Choosing N-representability conditions beyond P, Q and G: 4 electrons in 7 orbitals of Ga₂ at 5.45 Å

Ga₂, with its nuclei 5.45 Å apart along z. We keep 4 electrons in 7 atom-centred combinations of ROHF/def2-TZVP orbitals of the triplet, and freeze the other 58. They are 1 = s(Ga2), 2 = p(Ga1→Ga2), 3 = p(Ga2→Ga1), 4 = px(Ga1), 5 = px(Ga2), 6 = py(Ga1), 7 = py(Ga2).

H = Σ h_pq E_pq + ½ Σ (pq|rs)(E_pq E_rs − δ_qr E_ps), where E_pq = a_p†a_q + b_p†b_q, and a and b annihilate up and down electrons. Our bounds are for this finite model, defined by these rounded integrals, with h_pq = h_qp, (pq|rs) = (qp|rs) = (rs|pq) and all others zero. All energies are in millihartree.
h11 = −1212, h22 = −526, h33 = −856, h44 = −493, h55 = −852, h66 = −487, h77 = −878, h12 = −4, h13 = −18, h23 = −5, h45 = 8, h67 = −2
(11|11) = 371, (11|22) = 109, (11|33) = 304, (11|44) = 97, (11|55) = 307, (11|66) = 94, (11|77) = 324, (22|22) = 288, (22|33) = 123, (22|44) = 256, (22|55) = 107, (22|66) = 266, (22|77) = 106, (33|33) = 288, (33|44) = 107, (33|55) = 256, (33|66) = 106, (33|77) = 266, (44|44) = 290, (44|55) = 98, (44|66) = 269, (44|77) = 95, (55|55) = 290, (55|66) = 95, (55|77) = 269, (66|66) = 317, (66|77) = 93, (77|77) = 317
(12|12) = 1, (13|13) = 61, (15|15) = 63, (17|17) = 69, (23|23) = 4, (24|24) = 16, (26|26) = 17, (35|35) = 16, (37|37) = 17, (45|45) = 1, (46|46) = 17, (57|57) = 17
(11|12) = −1, (11|13) = −4, (11|23) = −9, (11|45) = −8, (11|67) = −1, (22|12) = −2, (22|13) = 18, (22|23) = −3, (22|45) = −4, (33|13) = 7, (33|23) = −3, (33|45) = −4, (44|12) = −2, (44|13) = 13, (44|23) = −5, (44|45) = −6, (55|12) = −1, (55|13) = 1, (55|23) = −5, (55|45) = −6, (66|12) = −2, (66|13) = 14, (66|23) = −6, (66|45) = −6, (66|67) = −1, (77|12) = −1, (77|13) = −1, (77|23) = −6, (77|45) = −6, (77|67) = −1
(12|13) = −5, (13|23) = 5, (13|45) = 1, (14|15) = −4, (15|24) = 1, (15|34) = 1, (15|35) = 2, (17|26) = 1, (17|27) = −1, (23|45) = 1, (24|34) = −1, (24|35) = 1, (25|35) = −1, (26|36) = −1, (26|37) = 1, (27|37) = −1, (46|56) = −1, (47|57) = −1

How cheaply can we bound the energy E of the lowest triplet to within 0.7? The variational 2-RDM (two-electron reduced density matrix) lower bound, or bootstrap, is a semidefinite program. Its unknowns are the one- and two-body moments (expectation values), and it minimizes ⟨H⟩ under conditions that the true state meets. The moments that it finds, the minimizer, need not be those of any state. They can be taken real, and averaged over spin rotations and the changes of orbitals' signs that leave H unchanged. For an open shell, averaging over rotations makes the program smaller but the bound weaker. We start with the sum rules ⟨N⟩ = 4, ⟨E_pq N⟩ = 4⟨E_pq⟩ and ⟨S²⟩ = 2, and with ⟨O†O⟩ ≥ 0 for every O that removes two electrons (the P condition), adds two (Q) or moves one (G). At each step we try further conditions, going on to larger ones, up to a limit, if none gains much. We shortlist them by their results, and from that list keep the cheapest that meets the target, or else the cheapest that gains at least half as much as the best.

For orbital 1, say, α1 = a1†a1, β1 = b1†b1, α1′ = 1 − α1, n1 = E11, m1 = 2 − n1, q1 = n1 − 1, S1 is its spin, and z1, s1 and d1 project on zero, single and double occupation. A configuration lists the number of electrons in each orbital. The upper bound comes from a truncated configuration-interaction (CI) trial state, here CI with at most two singly occupied orbitals, at −2575.81. Its main configurations, with their weights rounded down, are 2100100 59.9%, 2011000 33.5%, 2010100 2.3%, 2101000 1.9%, 0100102 0.77%, 0120100 0.56%. We build several such states with the help of full CI, which is affordable here, and pick one with a small error. Full CI also guides the search, by showing how much is left to gain. Numbers are computed in floating point unless they are called proved. Proved bounds are rounded outwards. Unproved energies and gains can be off by 1 in their last digit, as we round them so that they add up. Working uses the printed numbers, an expectation value given without working uses the unrounded moments, and a 0 may be a small number rounded.

Step 1. P, Q and G give −2581.19, which leaves a gap of 5.38. We show a few of the moments, rounded, in units of 10⁻⁴. We mostly pick ones that differ a lot from the trial state's, or that a test below depends on.
moment | meaning | trial state | minimizer
n6 | electrons in py(Ga1) | 0 | 682
n7 | electrons in py(Ga2) | 252 | 1354
s5 | px(Ga2) singly occupied | 6371 | 4851
z1 | s(Ga2) empty | 221 | 375
S1·S5 | spin correlation of s(Ga2) and px(Ga2) | 1 | 140
E31² | a pair from s(Ga2) to p(Ga2→Ga1) | −1201 | −1586
E51² | a pair from s(Ga2) to px(Ga2) | −728 | −1445
Against the trial state, the minimizer changes the terms of H that move no electrons by +5.2. Among the others, it saves most on moving a pair from s(Ga2) to px(Ga2) (−4.5), then a pair from s(Ga2) to p(Ga2→Ga1) (−2.4), then a pair from s(Ga2) to py(Ga2) (−1.7).

Erdahl's T1 condition is ⟨O†O + OO†⟩ ≥ 0 for any sum O of products of three annihilators. The three-body terms cancel. T2 is like T1, but for products of a creator followed by two annihilators. The negative eigenvalues of the whole T1 matrix, over spin orbitals, add up to −1702 in those units, with most weight on products of the orbitals 157 (24%), 137 (23%), 135 (14%) and 127 (9%). Those of T2 add up to −4720, led by 1†15 (9%), 1†13 (8%), 1†12 (7%) and 1†17 (4%).

To find the numbered tests, we scan thousands of simple inequalities at the minimizer, and pick a few that it breaks, favouring short ones with a large estimated gain.

(1) While s(Ga2) holds one electron, the other orbitals have spin ½ or 3/2, to make 1 in all. Then S1·S = ½(S² + S1² − (S − S1)²) is 1 or −½. So S1·S ≤ s1.
⟨S1·S⟩ = ⟨¾ s1 + S1·S2 + S1·S3 + S1·S4 + S1·S5 + S1·S6 + S1·S7⟩ = ¾(36) + (−5) + 73 + 9 + 140 + (−1) + 71 = 314
⟨s1 − S1·S⟩ = 36 − 314 = −278, which is impossible. The trial state gives 0.

(2) The spin of px(Ga2) can couple to s(Ga2) only while that holds one electron, and S1·S5 is −¾ in a singlet and ¼ in a triplet. So S1·S5 ≤ ¼ s1.
⟨¼ s1 − S1·S5⟩ = ¼(36) − 140 = −131, which is impossible. The trial state gives 0.

Braces limit O to some orbitals. Three sets in braces give the orbitals for each of O's three factors. Doublet or quartet limits O to that spin. We can ask that a few orbitals have a positive reduced density matrix, with only the electron numbers and spins that the other orbitals can complete. Its higher moments are new unknowns, shared with any other condition on those orbitals.
A condition's cost is its number of Lagrange multipliers: one for an equation or inequality, and r(r + 1)/2 for each spin block with r rows, which makes 3724 for P, Q and G. Its least eigenvalue is that of its matrix at the current minimizer, in the moments' units, with a row for each distinct product of operators. Its gain is the rise in the bound when we add it and solve again. A density matrix has a row for each allowed state. Higher moments are chosen to make the least eigenvalue as large as possible, even where kept conditions share them.
To search for good orbitals for a type of condition, we estimate the gains of many choices, solve with up to three of the most promising, and list the best. Other candidates may just take the orbitals of a numbered test. In all we solve with 16 conditions, and list 9.
condition | cost | least eigenvalue | gain
(2) alone | 1 | – | 0.40
(1) alone | 1 | – | 0.43
(1) for every choice of orbitals | 7 | – | 1.39
density matrix of {1,5} | 14 | −65 | 0.58
density matrix of {1,5,7} | 77 | −21 | 1.64
quartet T1 on {1,2,3,4,5,6} | 210 | 114 | 0.00
T2 on {1,2}†{1}{2,3,4,5,7} | 265 | −181 | 2.19
density matrices of {1,2,3}, {1,3,5}, {1,4,5} and {1,5,7} | 308 | −22 | 3.54
T1 on {1,2,3,5,7} | 875 | −186 | 1.56
We keep T2 on {1,2}†{1}{2,3,4,5,7}, and the gap falls to 3.19.

Step 2.
moment | meaning | trial state | minimizer
n6 | electrons in py(Ga1) | 0 | 907
n7 | electrons in py(Ga2) | 252 | 921
q5 | excess electrons in px(Ga2) | −3554 | −4819
z1 | s(Ga2) empty | 221 | 300
E51² | a pair from s(Ga2) to px(Ga2) | −728 | −1203

The negative eigenvalues of T1 add up to −750, led by 137 (35%), 127 (16%), 133 (15%) and 157 (13%). Those of T2 add up to −2545, led by 1†13 (8%), 5†12 (7%), 1†12 (6%) and 1†17 (4%).

(3) The spin of py(Ga2) can couple to s(Ga2) only while that holds one electron. So S1·S7 ≤ ¼ s1.
⟨¼ s1 − S1·S7⟩ = ¼(26) − 10 = −3.5, which is impossible. The trial state gives 0.7. Mixing in 3.5/4.2 ≈ 83% of the trial state would repair it, so alone it can close at most that much of the gap.

(4) An odd number of electrons in s(Ga2), p(Ga2→Ga1), px(Ga2) and py(Ga2) leaves a net spin. With Y = m1 − q3 − q5 − n7 − 1 and T = S1 + S3 − S5 − S7, Y + 2Tz is odd, so its square is at least 1, and averaging over rotations gives 3Y² + 4T² ≥ 3.
⟨Y²⟩ = ⟨3 − m1 + 2 q3 + 2 q5 + 3 n7 + 2 z1 − s3 − s5 + 2 d7 − 2 m1q3 − 2 m1q5 − 2 m1n7 + 2 q3q5 + 2 q3n7 + 2 q5n7⟩ = 30000 − 627 + 2(−5701) + 2(−4819) + 3(921) + 2(300) − 4182 − 5105 + 2(157) − 2(144) − 2(−237) − 2(813) + 2(900) + 2(−417) + 2(−885) = 479
⟨T²⟩ = ⟨¾ s1 + ¾ s3 + ¾ s5 + ¾ s7 + 2 S1·S3 − 2 S1·S5 − 2 S1·S7 − 2 S3·S5 − 2 S3·S7 + 2 S5·S7⟩ = ¾(26) + ¾(4182) + ¾(5105) + ¾(607) + 2(−11) − 2(9) − 2(10) − 2(93) − 2(123) + 2(9) = 6966
⟨3Y² + 4T² − 3⟩ = 3(479) + 4(6966) − 30000 = −699, which is impossible. The trial state gives 956. So alone it can close at most 699/1655 ≈ 42% of the gap.

We solve with 13 conditions, and list 9.
condition | cost | least eigenvalue | gain
(3) alone | 1 | – | 0.03
(4) alone | 1 | – | 0.04
quartet T1 on {1,2,3,5,6,7} | 210 | −22 | 0.01
density matrices of {1,2,3}, {1,3,5}, {1,4,5} and {1,5,7} | 308 | −16 | 1.35
density matrices of {1,2,3}, {1,2,5}, {1,2,7} and {1,3,5} | 308 | −16 | 1.27
T2 on {1,2,3}†{1,2}{1,2,3} | 345 | −74 | 0.50
density matrix of {1,3,5,7} | 427 | −4.7 | 1.25
density matrix of {1,2,3,5} | 427 | −6.2 | 1.28
quartet T2 on {1,3}†{1,3,4,5,6,7}{2,3,4,5,6,7} | 903 | −10 | 0.03
We keep the density matrices of {1,2,3}, {1,3,5}, {1,4,5} and {1,5,7}, and the gap falls to 1.84.

Step 3.
moment | meaning | trial state | minimizer
n6 | electrons in py(Ga1) | 0 | 1096
s5 | px(Ga2) singly occupied | 6371 | 5046
z1 | s(Ga2) empty | 221 | 269
S2·S7 | spin correlation of p(Ga1→Ga2) and py(Ga2) | 0 | 114
E51² | a pair from s(Ga2) to px(Ga2) | −728 | −1094

The negative eigenvalues of T1 add up to −686, led by 137 (33%), 157 (21%), 127 (19%) and 177 (6%). Those of T2 add up to −2245, led by 1†15 (6%), 1†14 (5%), 1†13 (5%) and 5†12 (4%).

(5) While py(Ga2) holds one electron, the other orbitals have spin ½ or 3/2, to make 1 in all. Then S7·S = ½(S² + S7² − (S − S7)²) is 1 or −½. So S7·S ≤ s7.
⟨S7·S⟩ = ⟨¾ s7 + S1·S7 + S2·S7 + S3·S7 + S4·S7 + S5·S7 + S6·S7⟩ = ¾(510) + 4 + 114 + 69 + 35 + 16 + 3 = 623.5
⟨s7 − S7·S⟩ = 510 − 623.5 = −113.5, which is impossible. The trial state gives 0.

(6) This tests the amplitude for moving two electrons from s(Ga2) and p(Ga2→Ga1) to px(Ga1) and px(Ga2) with the T2 operators u = b1†a1b5, v = a4†a1a3 and w = b4†a1b3, writing (u,v) for ⟨u†v + vu†⟩.
(u,u) = ⟨α1β1′β5 + α1′β1β5′⟩ = ⟨½ m1 − z1 − ⅔ S1·S5⟩ = ½(554) − 269 − ⅔(2) ≈ 6.7
(v,v) = ⟨α1α3α4′ + α1′α3′α4⟩ = ⟨½ − ¼ m1 + ½ q3 − ¼ n4 − ¼ m1q3 + ¼ m1n4 − ¼ q3n4 + ⅓ S1·S3 − ⅓ S1·S4 − ⅓ S3·S4⟩ = 5000 − ¼(554) + ½(−5628) − ¼(3657) − ¼(−32) + ¼(111) − ¼(−505) + ⅓(−5) − ⅓(1) − ⅓(764) ≈ 1039
(w,w) = ⟨α1β3β4′ + α1′β3′β4⟩ = ⟨½ − ¼ m1 + ½ q3 − ¼ n4 − ¼ m1q3 + ¼ m1n4 − ¼ q3n4 − ⅓ S1·S3 + ⅓ S1·S4 − ⅓ S3·S4⟩ = 5000 − ¼(554) + ½(−5628) − ¼(3657) − ¼(−32) + ¼(111) − ¼(−505) − ⅓(−5) + ⅓(1) − ⅓(764) ≈ 1043
(u,v) = ⟨a4†b5†b1a3⟩ = ⟨⅙ E41E53 + ⅓ E51E43⟩ = ⅙(193) + ⅓(−338) = −80.5
(u,w) = ⟨−b4†b5†b3b1⟩ = ⟨−⅙ E41E53 + ⅙ E51E43⟩ = −⅙(193) + ⅙(−338) = −88.5
(v,w) = ⟨a3†b4†b3a4⟩ = ⟨−⅔ S3·S4⟩ = −⅔(764) ≈ −509
For O = 9u + v + w, (O,O) = 81(6.7) + 1039 + 1043 + 18(−80.5) + 18(−88.5) + 2(−509) ≈ −1435, which is impossible. The trial state gives 311. So alone it can close at most 1435/1746 ≈ 82% of the gap.

T2′ extends T2 by letting each of its two squares add its own single annihilators, on any of the same orbitals, to O.
We solve with 25 conditions, and list 12. From a long list like this one we also drop some at random, but never the best of all.
condition | cost | least eigenvalue | gain
(5) alone | 1 | – | 0.06
(6) alone | 1 | – | 0.02
density matrices of {1,2,5} and {1,2,7} | 154 | −2.4 | 0.08
density matrix of {1,2,3,5} | 427 | −3.5 | 0.11
density matrix of {1,3,4,5} | 427 | −3.5 | 0.21
T1 on {1,2,3}{1,5,7}{2,3,5,7} | 721 | −73 | 0.17
T2 on {1,4,5}†{1,3}{1,2,3,5} | 786 | −52 | 0.12
quartet T2 on {1,2,3,5}†{1,3,4,5}{2,3,4,5} | 820 | −15 | 0.06
density matrices of {1,2,6,7} and {1,3,4,5} | 854 | −3.5 | 0.35
T1 on {1,2,3,5,7} | 875 | −73 | 0.17
T2′ on {1,2,3,4}†{1,3}{1,2,3,5} | 1921 | −46 | 0.12
T1 on {1,2,3,4,5,7} | 2695 | −73 | 0.21
The last addition has cut the gain of the density matrix of {1,2,3,5} from 1.28 to 0.11. We keep the density matrix of {1,3,4,5}, and the gap falls to 1.63.

Step 4.
moment | meaning | trial state | minimizer
n6 | electrons in py(Ga1) | 0 | 907
s5 | px(Ga2) singly occupied | 6371 | 5110
z1 | s(Ga2) empty | 221 | 264
E51² | a pair from s(Ga2) to px(Ga2) | −728 | −1071
E71E62 | electrons from s(Ga2) to py(Ga2) and from p(Ga1→Ga2) to py(Ga1) | 0 | −508
Against the trial state, the minimizer changes the terms of H that move no electrons by +2.70. Among the others, it saves most on moving a pair from s(Ga2) to px(Ga2) (−2.16).

The negative eigenvalues of T1 add up to −511, led by 137 (35%), 127 (20%), 157 (18%) and 177 (8%).

(7) This tests the amplitude for moving two electrons from s(Ga2) and p(Ga1→Ga2) to py(Ga1) and py(Ga2) with the T2′ operators u = b1†a1b7, v = α1′a7, w = β1′a7 and x = a6†a1a2.
(u,u) = ⟨α1β1′β7 + α1′β1β7′⟩ = ⟨½ m1 − z1 − ⅔ S1·S7⟩ = 5
(v,v) = ⟨α1′α7 + α1′α7′⟩ = ⟨½ m1⟩ = 271
(w,w) = ⟨β1′α7 + β1′α7′⟩ = ⟨½ m1⟩ = 271
(x,x) = ⟨α1α2α6′ + α1′α2′α6⟩ = ⟨½ − ¼ m1 + ½ q2 − ¼ n6 − ¼ m1q2 + ¼ m1n6 − ¼ q2n6 + ⅓ S1·S2 − ⅓ S1·S6 − ⅓ S2·S6⟩ = 2677
(u,v) = ⟨−a1†b7†b1a7⟩ = ⟨⅔ S1·S7⟩ = 2
(u,w) = ⟨a1†b7†b1a7⟩ = ⟨−⅔ S1·S7⟩ = −2
(u,x) = ⟨a6†b7†b1a2⟩ = ⟨⅙ E61E72 + ⅓ E71E62⟩ = −134
(v,w) = ⟨α1′β1′⟩ = ⟨z1⟩ = 264
(v,x) = ⟨a6†a7†a2a1⟩ = ⟨⅙ E61E72 − ⅙ E71E62⟩ = 120
(w,x) = 0
For O = 19u − 9v + 9w + x, (O,O) = 361(5) + 81(271) + 81(271) + 2677 − 342(2) + 342(−2) + 38(−134) − 162(264) − 18(120) + 18(0) = −3004, which is impossible. The trial state gives 3841. So alone it can close at most 3004/6845 ≈ 44% of the gap.

We solve with 8 conditions, and list 6.
condition | cost | least eigenvalue | gain
(7) alone | 1 | – | 0.01
density matrix of {1,2,6,7} | 427 | −1.6 | 0.14
quartet T1 | 630 | −23 | 0.01
density matrices of {1,2,6,7} and {1,3,5,7} | 854 | −2.0 | 0.65
density matrices of {1,2,6,7} and {1,3,4,5} | 854 | −1.6 | 0.14
T1 on {1,2,3,5,7} | 875 | −70 | 0.17
We keep the density matrices of {1,2,6,7} and {1,3,5,7}, and the gap falls to 0.98.

Step 5.
moment | meaning | trial state | minimizer
n6 | electrons in py(Ga1) | 0 | 666
q5 | excess electrons in px(Ga2) | −3554 | −4335
s5 | px(Ga2) singly occupied | 6371 | 5566
E21 | an electron from s(Ga2) to p(Ga1→Ga2) | 121 | 324
E51² | a pair from s(Ga2) to px(Ga2) | −728 | −923

The negative eigenvalues of T1 add up to −248, led by 137 (43%), 127 (23%), 123 (9%) and 133 (8%). Those of T2 add up to −1718, led by 1†15 (5%), 5†12 (5%), 2†35 (3%) and 5†15 (3%).

We solve with 9 conditions, and list 8.
condition | cost | least eigenvalue | gain
density matrices of {1,2,4}, {1,2,5}, {1,3,6} and {1,4,6} | 308 | −0.24 | 0.01
density matrix of {2,3,4,6} | 427 | −0.90 | 0.18
T2 on {1,2,3,4,5}†{1}{2,3,5} | 585 | −53 | 0.03
T1 on {1,2,3,5,7} | 875 | −41 | 0.04
quartet T2 on {1,2,3,5}†{1,3,4,5,7}{2,3,4,5,7} | 1830 | −5.9 | 0.01
all of T1 | 6958 | −42 | 0.05
T2 on {1,2,3,4,5,6}†{1,5}{1,2,3,4,5,6,7} | 12651 | −87 | 0.15
T2′ on {1,2,3,4,5,6,7}†{1,2,3}{1,2,4,5,6,7} | 34006 | −118 | 0.42
We keep T2′ on {1,2,3,4,5,6,7}†{1,2,3}{1,2,4,5,6,7}, and the gap falls to 0.56.

These five additions cost 35860, and meet the target. Leaving out each addition in turn would lose 0.00, 0.07, 0.08, 0.49 and 0.42. So the density matrix of {1,3,4,5}, the costliest that the target can spare, could now be dropped, which would save 427 and leave a gap of 0.64. For comparison, P, Q and G would leave 3.64 with all of T1 at a cost of 6958, or 0.94 with all of T2′ at a cost of 74781.

For the member of the multiplet with Sz = S, which S₊ annihilates, instead of the average over rotations, P, Q and G alone would cost 10675 and leave an energy gap of 0.82.

For the conditions that we kept, the Lagrange multipliers write H as a constant plus terms with nonnegative expectation values (a sum-of-squares certificate, too long to print). Rounding them and the trial state, checking in exact arithmetic and rounding the result outwards proves −2576.38 ≤ E ≤ −2575.81.
Evaluating the certificate in the trial state shows where the remaining gap is, rounded so as to add up: 0.08 in P, 0.05 in Q, 0.01 in G, 0.11 in the density matrices of {1,2,3}, {1,3,5}, {1,4,5} and {1,5,7}, 0.03 in the density matrix of {1,3,4,5}, 0.06 in the density matrices of {1,2,6,7} and {1,3,5,7} and 0.22 in T2′ on {1,2,3,4,5,6,7}†{1,2,3}{1,2,4,5,6,7}. The other condition has under 0.01. Full CI gives −2576.08, so 0.27 of the gap is the trial state's own error.